Li₃Be¹²⁺ as an irregular cluster: a lower bound from the local energy, built term by term

An electron moves around these fixed nuclei, with positions (x, y, z) in bohr:
  1: charge 4 at (0, 0.5, −0.1)
  2: charge 3 at (−1, −0.3, 0.3)
  3: charge 3 at (−0.1, −0.7, −0.2)
  4: charge 3 at (1, −0.3, 0.3)
E is the ground-state energy. In atomic units, without the constant repulsion between the nuclei, H = −∇²/2 + V, where V is the sum over the nuclei of −(charge)/(distance from the nucleus). Write Δ for ∇².
A variational calculation with many Gaussians gives E ≈ −15.21 (computed). The task is to prove a lower bound without a basis set.

Terms that are alike share a coefficient, and are written as sums:
  Σ is over all the nuclei
  Σ_A is over nucleus 1
  Σ_B is over nucleus 2
  Σ_C is over nucleus 3
  Σ_D is over nucleus 4
  Σ_K is over the pair (2, 3), 1.1 apart
  Σ_L is over the pair (1, 3), 1.2 apart
  Σ_M is over the pair (3, 4), 1.3 apart
  Σ_N is over the pair (1, 2), 1.3 apart
  Σ_O is over the pair (1, 4), 1.3 apart
  Σ_T is over the triple (1, 2, 3)
  Σ_U is over the triple (1, 3, 4)
Inside a sum, a, b and d are the electron's distances from the first, second and third nucleus. So |∇a| = 1 and Δa = 2/a, and c = ∇a·∇b is the cosine of the angle between the directions to the two nuclei. Also r² = x² + y² + z².

The local energy of φ = exp(−S) is
  W = Hφ/φ = V + ΔS/2 − |∇S|²/2.
For any state ψ, integration by parts gives ⟨ψ|H − W|ψ⟩ = ∫|∇ψ − ψ∇φ/φ|²/2 ≥ 0, so E ≥ inf W (Barta's inequality). Here S must be finite inside the region. It may have cusps, but no kink across a surface, which would add a delta function to W. W is concave in the coefficients of S, so optimizing them is a convex problem with one constraint for each configuration, and only a few constraints are active. Adding a multiple of f to S changes W at the rate Δf/2 − ∇S·∇f. It can raise the best bound by at most its coefficient times the sum of these rates, weighted by the active constraints' Lagrange multipliers. Limits are for ε → 0⁺. Where W diverges, the constraint is that its leading coefficient is not negative, and the rates are those of that coefficient. The rates use the printed coefficients. Multipliers and optimized values are only computed. The multipliers add up to 1, apart from those where W diverges, and negligible ones are left out. “Proved” means that W ≥ the bound was verified for all configurations by interval arithmetic on boxes, with 1/r as a coordinate far away, and with each pole bounded through its coefficient. Proved bounds are rounded down, and the gaps and their percentages come from the bounds and E as printed.

Start with S = α Σ_A(a) + β Σ_B(a) + γ Σ_C(a) + δ Σ_D(a), a product of orbitals on all the nuclei. W's poles at the nuclei must not be negative, so α ≥ 4, β ≥ 3, γ ≥ 3 and δ ≥ 3. But far away all the ∇a are parallel, so |∇S|² tends to at least 169, and the best bound is only −169/2. S needs each cusp only near its own nucleus.

Each new term comes from a scan of simple ones, with additive constants sized from the variational calculation. Every candidate in turn is added, with all the coefficients roughly optimized, and one is picked by how close its bound comes to the computed E, with a penalty for a long formula. The other candidates shown are sampled afterwards, favouring those that gain, but leaving out any that beat it or nearly tie. Pairs of the candidates shown are tried too, though some may be skipped. A pair is kept only if it looks clearly better than those tried that include the term picked and have no tiny coefficient. The search also tries dropping a term that it added earlier. These tries are reported only when they are adopted.

Round 1. About 480 candidates are tried for a term ηf, including these:
  f = Σ_O(ln(a + b)), Δf = Σ_O(2/(a(a + b)) + 2/(b(a + b)) − 2(1 + c)/(a + b)²).
  f = ln(Σ(exp(−3a))), for which, with m for the sum, ∇m = Σ((−3 exp(−3a))∇a), Δm = Σ((9 − 6/a) exp(−3a)) and Δf = Δm/m − |∇m|²/m².
  f = xy/(0.03 + r²)², Δf = 24r²xy/(0.03 + r²)⁴ − 28xy/(0.03 + r²)³.
  f = Σ_U(ln(a² + b² + d²)).
  f = Σ_O(b/(1 + a)), Δf = Σ_O(2/(b(1 + a)) − 2b/(a(1 + a)²) − 2c/(1 + a)² + 2b/(1 + a)³).
  f = Σ_D(ln(1 + a)), Δf = Σ_D(2/(a(1 + a)) − 1/(1 + a)²).
  f = ln(Σ_A(exp(−5a)) + 0.5 Σ_B(exp(−5a)) + Σ_C(exp(−5a)) + Σ_D(exp(−5a))).
With all the coefficients optimized again:
  f | best η | bound
  Σ_O(ln(a + b)) | 0.73 | −73.4
  ln(Σ(exp(−3a))) | −1.1 | −16.0
  xy/(0.03 + r²)² | no gain (meaning under about 1% of what is left to gain)
  Σ_U(ln(a² + b² + d²)) | no gain
  Σ_O(b/(1 + a)) | −5.5 | −52.5
  Σ_D(ln(1 + a)) | 1.2 | −73.9
  ln(Σ_A(exp(−5a)) + 0.5 Σ_B(exp(−5a)) + Σ_C(exp(−5a)) + Σ_D(exp(−5a))) | −0.57 | −17.5
Keep ln(Σ(exp(−3a))), so that S = α Σ_A(a) + β Σ_B(a) + γ Σ_C(a) + δ Σ_D(a) + η ln(Σ(exp(−3a))).
With η = −1.1, δ = 0.15, γ = 0.09, β = 0.14 and α = 0.94, E ≥ −16 is proved, which leaves a gap of 0.79 to the computed E.
At the optimum, the active constraints are:
  (1) (−0.01, 0.13, 0.2), 0.48 from nucleus 1: multiplier 0.53
  (2) (0, 0.63, −0.17), 0.15 from nucleus 1: multiplier 0.28
  (3) (−0.15, −0.94, −0.2), 0.25 from nucleus 3: multiplier 0.11
  (4) (0.03, 0.23, −0.39), 0.40 from nucleus 1: multiplier 0.08

Round 2. About 480 candidates are tried for a term ζf, including these:
  f = 1/(0.3 + r²), Δf = 8r²/(0.3 + r²)³ − 6/(0.3 + r²)².
  f = ln(5 Σ_A(exp(−2a)) + Σ_B(exp(−2a)) + Σ_C(exp(−2a)) + Σ_D(exp(−2a))).
  f = ln(0.2 Σ_A(exp(−5a)) + Σ_B(exp(−5a)) + Σ_C(exp(−5a)) + Σ_D(exp(−5a))).
  f = Σ_N((a − b)⁴), Δf = Σ_N(8(a − b)³/a − 8(a − b)³/b + 24(1 − c)(a − b)²).
  f = Σ_M(1/(a + b)), Δf = Σ_M(−2/(a(a + b)²) − 2/(b(a + b)²) + 4(1 + c)/(a + b)³).
  f = 1/(0.1 + r²), Δf = 8r²/(0.1 + r²)³ − 6/(0.1 + r²)².
With all the coefficients optimized again:
  f | rates at (1), (2), (3), (4) | weighted sum | best ζ | bound
  1/(0.3 + r²) | −15, 9.6, 5.4, 0.88 | −4.6 | −0.0064 | −15.97
  ln(5 Σ_A(exp(−2a)) + Σ_B(exp(−2a)) + Σ_C(exp(−2a)) + Σ_D(exp(−2a))) | 0.82, −4.1, 2.9, 1.6 | −0.27 | −2.0 | −15.66
  ln(0.2 Σ_A(exp(−5a)) + Σ_B(exp(−5a)) + Σ_C(exp(−5a)) + Σ_D(exp(−5a))) | 7.3, −11, 1.5, 7.7 | 1.6 | 0.13 | −15.82
  Σ_N((a − b)⁴) | 7.9, −37, 0.25, 10 | −5.3 | −0.0054 | −15.97
  Σ_M(1/(a + b)) | −0.46, 0.89, 1.5, −0.15 | 0.16 | 0.18 | −15.97
  1/(0.1 + r²) | −44, 22, 8.2, 14 | −15 | no gain
Keep ln(5 Σ_A(exp(−2a)) + Σ_B(exp(−2a)) + Σ_C(exp(−2a)) + Σ_D(exp(−2a))), so that S = α Σ_A(a) + β Σ_B(a) + γ Σ_C(a) + δ Σ_D(a) + η ln(Σ(exp(−3a))) + ζ ln(5 Σ_A(exp(−2a)) + Σ_B(exp(−2a)) + Σ_C(exp(−2a)) + Σ_D(exp(−2a))).
With ζ = −2, η = −0.25, δ = 0.09, γ = 0.08, β = 0.1 and α = −0.46, E ≥ −15.67 is proved, which leaves a gap of 0.46.
At the optimum, the active constraints are:
  (1) (−0.01, 0.09, 0.23), 0.53 from nucleus 1: multiplier 0.56
  (2) (0, 0.64, −0.17), 0.16 from nucleus 1: multiplier 0.31
  (3) (−0.13, −0.68, −0.45), 0.25 from nucleus 3: multiplier 0.13

Round 3. About 470 candidates are tried for a term κf, including these:
  f = Σ_K(a/(0.3 + b)), Δf = Σ_K(2/(a(0.3 + b)) − 2a/(b(0.3 + b)²) − 2c/(0.3 + b)² + 2a/(0.3 + b)³).
  f = Σ_U(1/(a + b + d)).
  f = Σ_L(ln(a + b)), Δf = Σ_L(2/(a(a + b)) + 2/(b(a + b)) − 2(1 + c)/(a + b)²).
  f = Σ_M((a − b)²), Δf = Σ_M(12 − 4a/b − 4b/a − 4c).
With all the coefficients optimized again:
  f | rates at (1), (2), (3) | weighted sum | best κ | bound
  Σ_K(a/(0.3 + b)) | 0.61, 0.25, 0.92 | 0.54 | 0.021 | −15.65
  Σ_U(1/(a + b + d)) | −0.26, 0.72, 0.51 | 0.14 | 0.55 | −15.62
  Σ_L(ln(a + b)) | 0.20, −1.7, −0.95 | −0.54 | −0.33 | −15.52
  Σ_M((a − b)²) | 1.7, 0.97, −4.4 | 0.68 | 0.035 | −15.64
Keep Σ_L(ln(a + b)), so that S = α Σ_A(a) + β Σ_B(a) + γ Σ_C(a) + δ Σ_D(a) + η ln(Σ(exp(−3a))) + ζ ln(5 Σ_A(exp(−2a)) + Σ_B(exp(−2a)) + Σ_C(exp(−2a)) + Σ_D(exp(−2a))) + κ Σ_L(ln(a + b)).
With κ = −0.33, ζ = −2, η = −0.2, δ = 0.06, γ = 0.38, β = 0.06 and α = −0.118, E ≥ −15.53 is proved, which leaves a gap of 0.32.
At the optimum, the active constraints are:
  (1) (−0.01, 0.06, 0.09), 0.48 from nucleus 1: multiplier 0.48
  (2) (0.01, 0.75, −0.04), 0.26 from nucleus 1: multiplier 0.42
  (3) (−0.11, −0.59, −0.28), 0.14 from nucleus 3: multiplier 0.05
  (4) (−0.01, 0.35, 0.45), 0.57 from nucleus 1: multiplier 0.03
  (5) (−0.14, −0.71, −0.43), 0.23 from nucleus 3: multiplier 0.02
  (6) (ε, 0.5, −0.1), on nucleus 1: εW → α − 2.82η − 1.91ζ + 0.828κ − 4 (to three digits), multiplier 0.5

Round 4. About 470 candidates are tried for a term νf, including these:
  f = ln(Σ_A(exp(−3a)) + Σ_B(exp(−3a)) + 0.2 Σ_C(exp(−3a)) + Σ_D(exp(−3a))).
  f = Σ_U(abd/(a + b + d)³).
  f = Σ_N(ab/(a + b)), Δf = Σ_N(2a/(b(a + b)) + 2b/(a(a + b)) + 2c/(a + b) − 2a(2 + c)/(a + b)² − 2b(2 + c)/(a + b)² + 4ab(1 + c)/(a + b)³).
  f = Σ_K((a − b)²), Δf = Σ_K(12 − 4a/b − 4b/a − 4c).
  f = x²/√(0.3 + r²), Δf = −7x²/((0.3 + r²)√(0.3 + r²)) + 3r²x²/((0.3 + r²)²√(0.3 + r²)) + 2/√(0.3 + r²).
  f = ln(0.03 Σ_A(exp(−2a)) + Σ_B(exp(−2a)) + Σ_C(exp(−2a)) + Σ_D(exp(−2a))).
  f = ln(Σ(exp(−2a))), for which, with m for the sum, ∇m = Σ((−2 exp(−2a))∇a), Δm = Σ((4 − 4/a) exp(−2a)) and Δf = Δm/m − |∇m|²/m².
With all the coefficients optimized again:
  f | rates at (1), (2), (3), (4), (5), (6) | weighted sum | best ν | bound
  ln(Σ_A(exp(−3a)) + Σ_B(exp(−3a)) + 0.2 Σ_C(exp(−3a)) + Σ_D(exp(−3a))) | 2.2, 2.3, −7.1, 5.9, 1.9, −2.9 | 0.43 | 0.21 | −15.44
  Σ_U(abd/(a + b + d)³) | −0.12, −0.067, 0.31, −0.078, −0.014, 0.098 | −0.024 | −0.29 | −15.51
  Σ_N(ab/(a + b)) | −0.54, −0.83, 0.25, −1.1, −0.81, 1.0 | −0.14 | no gain
  Σ_K((a − b)²) | 0.87, 0.65, −7.9, 0.69, −3.0, 0 | 0.26 | no gain
  x²/√(0.3 + r²) | 1.8, 1.1, 1.1, 1.3, 0.85, 0 | 1.4 | 0.058 | −15.45
  ln(0.03 Σ_A(exp(−2a)) + Σ_B(exp(−2a)) + Σ_C(exp(−2a)) + Σ_D(exp(−2a))) | −3.2, 5.7, −8.0, 1.2, −0.28, −0.23 | 0.37 | 0.10 | −15.49
  ln(Σ(exp(−2a))) | −0.0897, 2.29, −6.98, 3.19, 0.199, −1.63 | −0.15 | −0.16 | −15.51
Keep ln(Σ_A(exp(−3a)) + Σ_B(exp(−3a)) + 0.2 Σ_C(exp(−3a)) + Σ_D(exp(−3a))), so that S = α Σ_A(a) + β Σ_B(a) + γ Σ_C(a) + δ Σ_D(a) + η ln(Σ(exp(−3a))) + ζ ln(5 Σ_A(exp(−2a)) + Σ_B(exp(−2a)) + Σ_C(exp(−2a)) + Σ_D(exp(−2a))) + κ Σ_L(ln(a + b)) + ν ln(Σ_A(exp(−3a)) + Σ_B(exp(−3a)) + 0.2 Σ_C(exp(−3a)) + Σ_D(exp(−3a))).
With ν = 0.2, κ = −0.32, ζ = −2.4, η = −0.2, δ = 0.07, γ = 0.337, β = 0.063 and α = −0.316, E ≥ −15.45 is proved, which leaves a gap of 0.24.
At the optimum, the active constraints are:
  (1) (0.05, 0.74, −0.07), 0.25 from nucleus 1: multiplier 0.381
  (2) (0, 0.13, −0.07), 0.37 from nucleus 1: multiplier 0.31
  (3) (−0.29, −0.39, 0.3), 0.62 from nucleus 3: multiplier 0.27
  (4) (−0.09, −0.62, −0.35), 0.17 from nucleus 3: multiplier 0.03
  (5) (0.01, 0.26, 0.46), 0.61 from nucleus 1: multiplier 0.009
  (6) (ε, 0.5, −0.1), on nucleus 1: εW → α − 2.82η − 1.91ζ + 0.828κ − 2.88ν − 4 (to three digits), multiplier 0.43

Round 5. About 460 candidates are tried for a term τf, including these:
  f = x²/√(0.3 + r²).
  f = Σ_L((a − b)²/(a + b)²), Δf = Σ_L(4(a − b)/(a(a + b)²) − 4(a − b)/(b(a + b)²) + 4(1 − c)/(a + b)² − 4(a − b)²/(a(a + b)³) − 4(a − b)²/(b(a + b)³) + 12(1 + c)(a − b)²/(a + b)⁴).
  f = ln(Σ(exp(−5a))), for which, with m for the sum, ∇m = Σ((−5 exp(−5a))∇a), Δm = Σ((25 − 10/a) exp(−5a)) and Δf = Δm/m − |∇m|²/m².
  f = Σ_O(1/(a² + b²)), Δf = Σ_O(−12/(a² + b²)² + 8a²/(a² + b²)³ + 8b²/(a² + b²)³ + 16abc/(a² + b²)³).
  f = Σ_T(ln(a² + b² + d²)).
  f = Σ_K(ab/(a + b)), Δf = Σ_K(2a/(b(a + b)) + 2b/(a(a + b)) + 2c/(a + b) − 2a(2 + c)/(a + b)² − 2b(2 + c)/(a + b)² + 4ab(1 + c)/(a + b)³).
  f = x²y²/(0.1 + r²)³, Δf = 2x²/(0.1 + r²)³ + 2y²/(0.1 + r²)³ − 66x²y²/(0.1 + r²)⁴ + 48r²x²y²/(0.1 + r²)⁵.
With all the coefficients optimized again:
  f | rates at (1), (2), (3), (4), (5), (6) | weighted sum | best τ | bound
  x²/√(0.3 + r²) | 0.99, 1.8, 0.65, 1.1, 1.3, 0 | 1.2 | 0.054 | −15.388
  Σ_L((a − b)²/(a + b)²) | 1.8, 4.3, 0.53, −3.4, 1.5, −3.3 | 0.65 | no gain
  ln(Σ(exp(−5a))) | 2.2, 3.4, 5.0, −15, 11, −5.0 | 0.74 | 0.024 | −15.432
  Σ_O(1/(a² + b²)) | 1.7, −1.6, 0.62, 0.50, 0.79, 0 | 0.34 | 0.022 | −15.436
  Σ_T(ln(a² + b² + d²)) | −4.6, 5.6, 1.5, −0.0041, −0.77, 0 | 0.38 | 0.023 | −15.435
  Σ_K(ab/(a + b)) | −1.7, 1.5, −0.0072, 1.9, −0.094, 0 | −0.13 | −0.14 | −15.432
  x²y²/(0.1 + r²)³ | 1.8, 9.4, −1.4, 1.6, 1.2, 0 | 3.3 | 0.0029 | −15.432
Keep x²/√(0.3 + r²), so that S = α Σ_A(a) + β Σ_B(a) + γ Σ_C(a) + δ Σ_D(a) + η ln(Σ(exp(−3a))) + ζ ln(5 Σ_A(exp(−2a)) + Σ_B(exp(−2a)) + Σ_C(exp(−2a)) + Σ_D(exp(−2a))) + κ Σ_L(ln(a + b)) + ν ln(Σ_A(exp(−3a)) + Σ_B(exp(−3a)) + 0.2 Σ_C(exp(−3a)) + Σ_D(exp(−3a))) + τx²/√(0.3 + r²).
With τ = 0.05, ν = 0.17, κ = −0.3, ζ = −2.3, η = −0.22, δ = 0.07, γ = 0.32, β = 0.065 and α = −0.28, E ≥ −15.396 is proved, which leaves a gap of 0.19.
At the optimum, the active constraints with the largest multipliers, apart from those where W diverges, are:
  (1) (−0.12, 0.15, −0.08), 0.37 from nucleus 1: multiplier 0.29
  (2) (0.36, 0.65, −0.03), 0.40 from nucleus 1: multiplier 0.25
  (3) (−0.34, −0.36, 0.17), 0.56 from nucleus 3: multiplier 0.22
  (4) (0.01, 0.67, −0.12), 0.17 from nucleus 1: multiplier 0.18

Round 6. About 460 candidates are tried for a term ξf, including these:
  f = Σ_K(1/(a + b)), Δf = Σ_K(−2/(a(a + b)²) − 2/(b(a + b)²) + 4(1 + c)/(a + b)³).
  f = Σ_A(a²/(0.3 + a)), Δf = Σ_A(6/(0.3 + a) − 6a/(0.3 + a)² + 2a²/(0.3 + a)³).
  f = ln(0.2 Σ_A(exp(−5a)) + Σ_B(exp(−5a)) + Σ_C(exp(−5a)) + Σ_D(exp(−5a))).
  f = ln(Σ_A(exp(−3a)) + Σ_B(exp(−3a)) + 30 Σ_C(exp(−3a)) + Σ_D(exp(−3a))).
  f = Σ_N(ln(0.03 + ab)), Δf = Σ_N(2a/(b(0.03 + ab)) + 2b/(a(0.03 + ab)) + 2c/(0.03 + ab) − a²/(0.03 + ab)² − b²/(0.03 + ab)² − 2abc/(0.03 + ab)²).
  f = Σ_N((a − b)³), Δf = Σ_N(−6a²/b + 30a + 6b²/a − 30b − 12ac + 12bc).
  f = Σ_B(a²/(1 + a)), Δf = Σ_B(6/(1 + a) − 6a/(1 + a)² + 2a²/(1 + a)³).
With all the coefficients optimized again:
  f | best ξ | bound
  Σ_K(1/(a + b)) | −0.034 | −15.382
  Σ_A(a²/(0.3 + a)) | no gain
  ln(0.2 Σ_A(exp(−5a)) + Σ_B(exp(−5a)) + Σ_C(exp(−5a)) + Σ_D(exp(−5a))) | 0.048 | −15.351
  ln(Σ_A(exp(−3a)) + Σ_B(exp(−3a)) + 30 Σ_C(exp(−3a)) + Σ_D(exp(−3a))) | −0.027 | −15.367
  Σ_N(ln(0.03 + ab)) | no gain
  Σ_N((a − b)³) | 0.0046 | −15.377
  Σ_B(a²/(1 + a)) | no gain
Keep ln(0.2 Σ_A(exp(−5a)) + Σ_B(exp(−5a)) + Σ_C(exp(−5a)) + Σ_D(exp(−5a))), so that S = α Σ_A(a) + β Σ_B(a) + γ Σ_C(a) + δ Σ_D(a) + η ln(Σ(exp(−3a))) + ζ ln(5 Σ_A(exp(−2a)) + Σ_B(exp(−2a)) + Σ_C(exp(−2a)) + Σ_D(exp(−2a))) + κ Σ_L(ln(a + b)) + ν ln(Σ_A(exp(−3a)) + Σ_B(exp(−3a)) + 0.2 Σ_C(exp(−3a)) + Σ_D(exp(−3a))) + τx²/√(0.3 + r²) + ξ ln(0.2 Σ_A(exp(−5a)) + Σ_B(exp(−5a)) + Σ_C(exp(−5a)) + Σ_D(exp(−5a))).
With ξ = 0.05, τ = 0.05, ν = 0.25, κ = −0.3, ζ = −2.1, η = −0.46, δ = 0.065, γ = 0.3, β = 0.065 and α = −0.103, E ≥ −15.356 is proved, which leaves a gap of 0.15.

In all, S = −0.103 Σ_A(a) + 0.065 Σ_B(a) + 0.3 Σ_C(a) + 0.065 Σ_D(a) − 0.46 ln(Σ(exp(−3a))) − 2.1 ln(5 Σ_A(exp(−2a)) + Σ_B(exp(−2a)) + Σ_C(exp(−2a)) + Σ_D(exp(−2a))) − 0.3 Σ_L(ln(a + b)) + 0.25 ln(Σ_A(exp(−3a)) + Σ_B(exp(−3a)) + 0.2 Σ_C(exp(−3a)) + Σ_D(exp(−3a))) + 0.05x²/√(0.3 + r²) + 0.05 ln(0.2 Σ_A(exp(−5a)) + Σ_B(exp(−5a)) + Σ_C(exp(−5a)) + Σ_D(exp(−5a)))
gives E ≥ −15.356. The gap is 0.96% of the binding energy, −E.